Where Temple's bound loses for ¹Σ⁺, ³Σ⁺ and ³Π in Li₂He⁶⁺ (line with spacings R and 3R/2, R = 1 bohr)

Two electrons move in the continuum around fixed nuclei: He, Li(1) and Li(2) lie on a line in that order, with spacings R and 3R/2, where R = 1. In atomic units Ĥ = h₁ + h₂ + 1/r₁₂, with h = −∇²/2 − 2/r_He − 3/r_Li(1) − 3/r_Li(2). Energies omit the nuclear repulsion, 6/1 + 9/1.5 + 6/2.5 = 14.4. The point group is C∞v, of whose rotations about the z axis only multiples of 45° are used to sort the states. In each of the sectors ¹Σ⁺ (totally symmetric), ³Σ⁺ and ³Π (transforming like x), the levels are E₀ ≤ E₁ ≤ …, with each multiplet counted once. How is a trial function's residual spread over kinetic energy, and what does weighting it gain?

Bounds are rounded outwards (lower ones and ρ down, upper ones up), and gaps and percentages come from the printed numbers. Gaps, w and w·m are rounded up, and shares of ‖r‖² down.

Certified lower bounds on the levels of h include −8.579 (1σ), −7.295 (2σ), −5.469 (3σ), −4.236 (1π) and −3.249 (2π). Their sums bound the levels of Ĥ, as the repulsion is positive. Bazley's projection, 1/r₁₂ ≥ (Q r₁₂ Q)⁻¹ with Q spanned by the pairs of 31 orbitals, restores part of it:

sector | some low configurations without repulsion | Bazley's E₀ ≥ | Bazley's E₁ ≥
¹Σ⁺ | (1σ)² −17.158, 1σ 2σ −15.874, (2σ)² −14.590 | −15.739 | −15.011
³Σ⁺ | 1σ 2σ −15.874, 1σ 3σ −14.048, 2σ 3σ −12.764 | −15.225 | −13.223
³Π | 1σ 1π −12.815, 1σ 2π −11.828, 2σ 1π −11.531 | −12.030 | −11.220

For a normalized ψ of K symmetrized correlated Gaussians, λ = ⟨Ĥ⟩ is an upper bound and r = (Ĥ − λ)ψ is the residual. If λ < ρ ≤ E₁, then (Ĥ − E₀)(Ĥ − ρ) ≥ 0, which gives Temple's E₀ ≥ λ − ‖r‖²/(ρ − λ). Even with half its kinetic energy, h is certified to stay above −14.4. So with T the electrons' kinetic energy and any s > 0, Ĥ + c ≥ (T + s)/2 for c = 28.8 + s/2. Dividing the product by Ĥ + c discounts the residual's short wavelengths, and gives the weighted bound E₀ ≥ λ − μ(ρ + c)/(ρ − λ) for a certified μ ≥ 2⟨r|(T + s)⁻¹|r⟩. Both norms are rounded up far enough to cover the rounding of λ.

Both norms come from m(t) = ⟨r|exp(−tT)|r⟩, in which kinetic energies above about 1/t are damped: ‖r‖² = m(0), and μ must be at least 2∫exp(−st)m(t)dt over t > 0. That integrand is convex, so trapezoids overestimate it, and any μ ≥ Σ w·m will do. The weight w is exp(−st) times the lengths of the intervals beside t, with 2/s for the unbounded one. Each sector's first table has m for several bases, and that sum for the largest, all rounded up. Its second compares some smaller bases' gaps with their error, estimated by the height δ of their λ above the best one.

¹Σ⁺ has ρ = −15.011, s = 5 and c = 31.3:

t | m, K = 16 | m, K = 64 | m, K = 256 | w | w·m
0 | 20.9 | 5.29 | 0.779 | 1.00×10⁻⁶ | 7.79×10⁻⁷
1×10⁻⁶ | not computed | not computed | 0.146 | 5.00×10⁻⁶ | 7.30×10⁻⁷
5×10⁻⁶ | not computed | not computed | 0.0453 | 1.90×10⁻⁵ | 8.61×10⁻⁷
2×10⁻⁵ | not computed | 1.73 | 0.0159 | 9.50×10⁻⁵ | 1.52×10⁻⁶
0.0001 | not computed | 0.573 | 0.00457 | 0.000480 | 2.20×10⁻⁶
0.0005 | 5.78 | 0.173 | 0.00123 | 0.00190 | 2.34×10⁻⁶
0.002 | 1.89 | 0.0583 | 0.000420 | 0.00941 | 3.96×10⁻⁶
0.01 | 0.538 | 0.0160 | 0.000101 | 0.0457 | 4.62×10⁻⁶
0.05 | 0.106 | 0.00289 | 1.38×10⁻⁵ | 0.148 | 2.05×10⁻⁶
0.2 | 0.0130 | 0.000331 | 1.62×10⁻⁶ | 0.203 | 3.29×10⁻⁷

The sum is at most 1.94×10⁻⁵. With μ = 1.94×10⁻⁵ and λ = −15.637102 the gap is 1.94×10⁻⁵·16.289/0.626102 ≤ 0.000505, against Temple's 0.779/0.626102 ≤ 1.25. So E₀ ∈ [−15.637607, −15.637102].

K | λ | δ | ‖r‖² | μ | Temple gap/δ | weighted gap/δ
2 | −15.048 | 0.589 | 37.7 | 0.547 | 1730 | 409
4 | −15.281 | 0.356 | 26.3 | 0.261 | 274 | 44
8 | −15.499 | 0.138 | 28.8 | 0.240 | 428 | 58
16 | −15.598 | 0.0391 | 20.9 | 0.0826 | 911 | 59
64 | −15.6360 | 0.00110 | 5.29 | 0.00265 | 7695 | 63

³Σ⁺ has ρ = −13.223, s = 5 and c = 31.3:

t | m, K = 16 | m, K = 64 | m, K = 256 | w | w·m
0 | 16.4 | 3.22 | 0.503 | 1.00×10⁻⁶ | 5.03×10⁻⁷
1×10⁻⁶ | not computed | not computed | 0.0370 | 5.00×10⁻⁶ | 1.85×10⁻⁷
5×10⁻⁶ | not computed | not computed | 0.0122 | 1.90×10⁻⁵ | 2.32×10⁻⁷
2×10⁻⁵ | not computed | 0.438 | 0.00466 | 9.50×10⁻⁵ | 4.43×10⁻⁷
0.0001 | 6.57 | 0.159 | 0.00143 | 0.000480 | 6.87×10⁻⁷
0.0005 | 2.14 | 0.0466 | 0.000403 | 0.00190 | 7.66×10⁻⁷
0.002 | 0.700 | 0.0164 | 0.000146 | 0.00941 | 1.38×10⁻⁶
0.01 | 0.192 | 0.00424 | 3.57×10⁻⁵ | 0.0457 | 1.64×10⁻⁶
0.05 | 0.0400 | 0.000715 | 4.11×10⁻⁶ | 0.148 | 6.09×10⁻⁷
0.2 | 0.00560 | 7.02×10⁻⁵ | 3.43×10⁻⁷ | 0.203 | 6.97×10⁻⁸

The sum is at most 6.52×10⁻⁶. With μ = 6.52×10⁻⁶ and λ = −15.2025085 the gap is 6.52×10⁻⁶·18.077/1.9795085 ≤ 0.0000596, against Temple's 0.503/1.9795085 ≤ 0.255. So E₀ ∈ [−15.2025681, −15.2025085].

K | λ | δ | ‖r‖² | μ | Temple gap/δ | weighted gap/δ
4 | −14.954 | 0.249 | 40.0 | 0.411 | 93 | 17
8 | −15.134 | 0.0685 | 29.2 | 0.133 | 223 | 18
16 | −15.186 | 0.0165 | 16.4 | 0.0314 | 506 | 18
32 | −15.1999 | 0.00261 | 8.33 | 0.00637 | 1614 | 22
64 | −15.20221 | 0.000299 | 3.22 | 0.000740 | 5441 | 23

³Π has ρ = −11.22, s = 5 and c = 31.3 (its Gaussians also reach ³Φ, which Bazley's bound puts above −10.249):

t | m, K = 16 | m, K = 64 | m, K = 256 | w | w·m
0 | 8.49 | 2.22 | 0.416 | 2.00×10⁻⁵ | 8.32×10⁻⁶
2×10⁻⁵ | not computed | not computed | 0.0180 | 0.000100 | 1.80×10⁻⁶
0.0001 | not computed | 0.214 | 0.00682 | 0.000480 | 3.28×10⁻⁶
0.0005 | 1.67 | 0.0713 | 0.00281 | 0.00190 | 5.34×10⁻⁶
0.002 | 0.737 | 0.0307 | 0.00130 | 0.00941 | 1.23×10⁻⁵
0.01 | 0.235 | 0.00987 | 0.000478 | 0.0457 | 2.19×10⁻⁵
0.05 | 0.0555 | 0.00203 | 0.000111 | 0.148 | 1.65×10⁻⁵
0.2 | 0.00864 | 0.000250 | 1.61×10⁻⁵ | 0.203 | 3.27×10⁻⁶

The sum is at most 7.28×10⁻⁵. With μ = 7.28×10⁻⁵ and λ = −12.00200 the gap is 7.28×10⁻⁵·20.08/0.78200 ≤ 0.00187, against Temple's 0.416/0.78200 ≤ 0.532. So E₀ ∈ [−12.00387, −12.00200].

K | λ | δ | ‖r‖² | μ | Temple gap/δ | weighted gap/δ
2 | −11.665 | 0.337 | 22.8 | 0.398 | 152 | 53
4 | −11.808 | 0.194 | 16.1 | 0.198 | 141 | 35
8 | −11.936 | 0.0660 | 11.5 | 0.0939 | 243 | 40
16 | −11.982 | 0.0200 | 8.49 | 0.0352 | 557 | 46

At most 2.72 m(t) of ‖r‖² can lie at kinetic energies T < 1/t, so the rest lies higher. That share is shown for the largest basis, using a lower bound on its ‖r‖². The table also gives the factors by which the error and the two norms fall as K grows, and the enclosure's width relative to the ionization energy (the ion's ground energy, from a separate trial function, less this level's upper bound: −8.573 + 15.637 = 7.064 for ¹Σ⁺, −8.573 + 15.202 = 6.629 for ³Σ⁺, −8.573 + 12.002 = 3.429 for ³Π).

sector | share of ‖r‖² | K | δ falls by | μ by | ‖r‖² by | width | seconds for the largest basis
¹Σ⁺ | 1 − 2.72·0.0453/0.777 ≥ 84% at T > 200000 | 8 → 64 | 125 | 91 | 5.4 | 0.0071% | 49
³Σ⁺ | 1 − 2.72·0.0370/0.501 ≥ 79% at T > 1000000 | 16 → 64 | 55 | 42 | 5.1 | 0.00090% | 47
³Π | 1 − 2.72·0.0180/0.415 ≥ 88% at T > 50000 | 4 → 16 | 9.7 | 5.6 | 1.9 | 0.055% | 78